Lowest level of a polyomino of 16 squares with free, hard and attractive walls

· A B C D · ·
· · E F G H I
J K L M · · ·
N O P · · · ·

In the union of these 16 unit squares, a particle has the energy ∫|∇ψ|² + ∮αψ², so that ∂ψ/∂n + αψ = 0 on the boundary. Here α = −1 along the left of JN, the bottom of M and the right of I; α = ∞ (hard, ψ = 0) along the bottom of A, the right of M and the bottom of GHI; and α = 0 (free, or Neumann) on every other wall. Bound the lowest eigenvalue λ, in the continuum, and decide its sign. How does λ respond to a change of one wall?

Bounds are rounded outwards (lower ones down, upper ones up). Gaps come from the printed numbers.

Along a straight run of squares, the energy per unit probability is at least the lowest level of an interval with the same length and end coefficients.

direction | runs | length | α at the ends | level ≥
along x | ABCD | 4 | 0, 0 | 0
along x | EFGHI | 5 | −1, 0 | −1.0002
along x | JKLM | 4 | −1, ∞ | −0.9987
along x | NOP | 3 | −1, 0 | −1.0097
along y | A, H, I | 1 | 0, ∞ | 2.4674
along y | BELP | 4 | 0, 0 | 0
along y | CFM | 3 | −1, 0 | −1.0097
along y | DG | 2 | 0, ∞ | 0.6168
along y | JN, KO | 2 | 0, 0 | 0

No square's two runs are cheaper than F's, so slicing gives λ ≥ −2.0099.

From above, try a piecewise bilinear ψ with these corner values:

 ·  0  0  0  0  0  ·  ·
 ·  0  0  0  0  0  0  0
14  5  1  0  0  0  0  0
14  5  2  1  0  ·  ·  ·
14  5  2  1  ·  ·  ·  ·

Summed over A to P, ∫|∇ψ|² = (0 + 0 + 0 + 0 + 4 + 0 + 0 + 0 + 0 + 486 + 76 + 12 + 4 + 486 + 54 + 6)/6 = 188 and ∫ψ² = (0 + 0 + 0 + 0 + 4 + 0 + 0 + 0 + 0 + 3492 + 418 + 42 + 4 + 3492 + 468 + 84)/36 = 667/3. The integral of ψ² is 1177/3 where α = −1. So λ ≤ −613/667 ≤ −0.9190.

Hersch's method gives each shared edge its own number p, and adds p∫ψ² over that edge to the energy on one side and −p∫ψ² on the other, which changes nothing in total. Each square then separates into intervals with these Robin coefficients at their ends (α at walls), and λ is at least the lowest square's level. The table gives each interval's two coefficients and its ground state, with rounded constants and coordinates measured within the square, and adds up the exact levels, each rounded down.

square | x ends: ground state | y ends: ground state | level ≥
A | (0, −1.773): cosh(1.86x) | (∞, 0): sin(πy/2) | −3.4630 + 2.4674 = −0.9956
B | (1.773, 0.335): cos(1.23x − 0.96) | (−1.457, 0): cosh(1.58(1−y)) | 1.5131 − 2.5117 = −0.9986
C | (−0.335, 0.736): sin(0.369(1−x) + 0.46) | (−0.839, 0): cosh(1.07(1−y)) | 0.1360 − 1.1347 = −0.9987
D | (−0.736, 0): cosh(0.978(1−x)) | (−0.04, 0): cosh(0.201(1−y)) | −0.9571 − 0.0406 = −0.9977
E | (0, 1.107): cos(0.892x) | (−1.347, 1.457): sinh(1.34(1−y) + 1.6) | 0.7962 − 1.7936 = −0.9974
F | (−1.107, 1.882): sinh(1.03(1−x) + 0.61) | (−0.421, 0.839): sin(0.238(1−y) + 0.28) | −1.0536 + 0.0568 = −0.9968
G | (−1.882, 1.854): cosh(1.88(1−x) + 2.4) | (∞, 0.04): sin(1.60y) | −3.5445 + 2.5467 = −0.9978
H | (−1.854, 1.585): cosh(1.86(1−x) + 1.3) | (∞, 0): sin(πy/2) | −3.4641 + 2.4674 = −0.9967
I | (−1.585, −1): cosh(1.86(1−x) − 0.60) | (∞, 0): sin(πy/2) | −3.4654 + 2.4674 = −0.9980
J | (−1, 1.011): sinh(0.998(1−x) + 2.5) | (−0.002, 0): cosh(0.0447(1−y)) | −0.9966 − 0.0021 = −0.9987
K | (−1.011, 1.218): sinh(0.981(1−x) + 1.1) | (−0.036, 0): cosh(0.191(1−y)) | −0.9620 − 0.0365 = −0.9985
L | (−1.218, 0.925): cosh(1.25(1−x) + 0.95) | (−0.244, 1.347): sin(0.748(1−y) + 0.51) | −1.5581 + 0.5602 = −0.9979
M | (−0.925, ∞): sin(0.471(1−x)) | (−1, 0.421): cosh(1.10(1−y) + 0.40) | 0.2216 − 1.2180 = −0.9964
N | (−1, 0.999): cosh(1.00(1−x) + 3.7) | (0, 0.002): cos(0.0447y) | −1.0004 + 0.0019 = −0.9985
O | (−0.999, 0.888): cosh(1.02(1−x) + 1.3) | (0, 0.036): cos(0.189y) | −1.0340 + 0.0355 = −0.9985
P | (−0.888, 0): cosh(1.11(1−x)) | (0, 0.244): cos(0.475y) | −1.2238 + 0.2253 = −0.9985

Hence λ ≥ −0.9987, set by C and J. Subdividing tightens this. Each row below uses the optimal p on its grid for the lower bound, and Rayleigh–Ritz with piecewise biquadratic functions for the upper one. The best trial state's kinetic energy is 1.01. Graded parts grow as 1:3:5:… from both ends.

parts per side | numbers p | functions | lower | upper | gap/kinetic energy | time
1 | 20 | 77 | −0.9985 | −0.9947 | 0.38% | 8 ms
2 equal | 104 | 283 | −0.9975 | −0.9963 | 0.12% | 20 ms
4 graded | 464 | 1079 | −0.99691 | −0.99655 | 0.036% | 50 ms
8 graded | 1952 | 4207 | −0.99672 | −0.99661 | 0.011% | 0.2 s
16 graded | 8000 | 16607 | −0.996657 | −0.996624 | 0.0033% | 1.0 s

The attraction pulls λ below zero, which the bilinear trial state is the first to prove.

With a single wall changed, the same two methods give these enclosures of λ, for seven of the 14 walls.

wall | α | lower | upper
bottom of M | −1 → 0 | −0.9958 | −0.9957
left of JN | −1 → 0 | 0.1177 | 0.1189
bottom of GHI | ∞ → 0 | −0.9968 | −0.9966
right of M | ∞ → 0 | −0.9991 | −0.9989
bottom of A | ∞ → 0 | −0.9969 | −0.9967
right of I | −1 → 0 | −0.9967 | −0.9966
bottom of NOP | 0 → ∞ | −0.3728 | −0.3725